Three proposed lower bounds for Ts⁹²⁺

In atomic units and in the continuum, 25 electrons around a fixed charge 117 have H = Σ (pᵢ²/2 − 117/rᵢ) + Σ 1/rᵢⱼ, with 300 pairs. E is the lowest energy.
Test these claims.
(a) The shells hold 2, 8, 15. Each electron is screened by those in lower shells and by half of the others in its own, so E ≥ −2·116.5²/2 − 8·111.5²/8 − 15·100²/18.
(b) The repulsion is at least the Hartree energy, and so at least its tangent at a cloud with potential 25(1/r − 25/(e^(25r) − 1)), whose self-energy is below 25²·25/7. The screened levels sum to at least −33795, so E ≥ −33795 − 25²·25/7.
(c) 1/rᵢⱼ ≥ 1/(rᵢ + rⱼ) ≥ (1/rᵢ + 1/rⱼ)/4 reduces the nuclear charge by 24/4, and filling shells gives E ≥ −111²·(2 + 8/4 + 15/9)/2.

Final and intermediate bounds are rounded outwards (lower ones down, upper ones up) unless marked otherwise, with their coefficients rounded in the safe direction. The gap comes from the printed bounds.

1. A trial state. For this bound, take the filling 1s² 2p⁶ 2s² 3d¹⁰ 3s² 3p³, which needn't be the atom's own. Average over determinants and drop exchange. By Newton's theorem each pair repels by at most ⟨1/r⟩ of its later member, so each subshell sees a point charge Z* and can be hydrogenic. Within a nodeless one there is a further factor 1 − C(4n, 2n)/16ⁿ, at most 5/8 for 1s, 0.73 for 2p and 0.78 for 3d. Some combination of hydrogenic 2p and 3p is orthogonal to the 2p already chosen, and serves as 3p with energy at most −Z*²/18; likewise for 2s and 3s.
1s²: Z* = 117 − 5/16 = 116.6875, energy −2·116.6875²/2 ≤ −13615
2p⁶: Z* = 117 − 2 − 2.5·0.73 = 113.175, energy −6·113.175²/8 ≤ −9606
2s²: Z* = 117 − 8 − 0.5 = 108.5, energy −2·108.5²/8 ≤ −2943
3d¹⁰: Z* = 117 − 10 − 4.5·0.78 = 103.49, energy −10·103.49²/18 ≤ −5950
3s²: Z* = 117 − 20 − 0.5 = 96.5, energy −2·96.5²/18 ≤ −1034
3p³: Z* = 117 − 22 − 1 = 94, energy −3·94²/18 ≤ −1472
The sum gives E ≤ −34620.

2. A bound that holds. The bare shells give −(13689/2)·(2 + 8/4 + 15/9) ≥ −38786. Let v = δ/(e^(δr) − 1). Lowering the centrifugal 1/r² to v² + δv makes −117v solvable (Eckart), with levels −(117/n − nδ/2)²/2 for all ℓ < n. Once n²δ ≥ 234 a level counts as 0, which is higher. Their filled sum is at least
S = −(117 − δ/2)² − 4(117/2 − δ)² − (15/2)(39 − 3δ/2)² = −77571/2 + 2925δ/2 − 169δ²/8.
A cloud with potential Q(1/r − v) turns p²/2 − 117/r into Q/117 of the screened operator plus 1 − Q/117 of the bare one, and each is filled separately. The kernel (1 − e^(−μr))/r < 1/r is positive definite, and completing its square about a potential u(r)/r with u(0) = 0 gives Σ 1/rᵢⱼ ≥ Σ u(rᵢ)/rᵢ − ½∫(u′² + u″²/μ²)dr − 25μ/2. For u = Q(1 − rv) the integral term is Q²(δ + δ³/(5μ²))(15 − π²)/36, and (15 − π²)/36 < 1/7. The rows show the best Q from a scan of integers, and one other.
Q = 25, μ = 1.4δ: E ≥ (25/117)S − (92/117)·38786 − (625/7 + 625/(35·1.4²) + 25·1.4/2)δ ≥ −38786 + 196.6δ − 4.514δ², at least −36646 for δ = 22.
Q = 28, μ = 1.5δ: E ≥ (28/117)S − (89/117)·38786 − (784/7 + 784/(35·1.5²) + 25·1.5/2)δ ≥ −38786 + 209.2δ − 5.056δ², at least −36623 for δ = 21.

3. The claims.
(a) comes to −34338 (rounded down), and is false: the trial state lies at least 282 below it. Newton's theorem makes that the most screening, not the least, so the number is an upper bound.
(b) comes to about −36027, which the bounds here don't decide. The argument fails. The Hartree energy counts 25²/2 pairs where there are 300, and knows nothing of exchange or correlation. Step 2 pays for that through μ.
(c) comes to about −34909, which the bounds here don't decide, though a numerical estimate of E, −35295 (uncertified), is below it. The argument fails. The second inequality is reversed: at the radii 1/117 and 9/117 its sides are 11.7 and 32.5.

Result: −36623 ≤ E ≤ −34620. The gap is 5.8% of the trial state's total binding, 34620.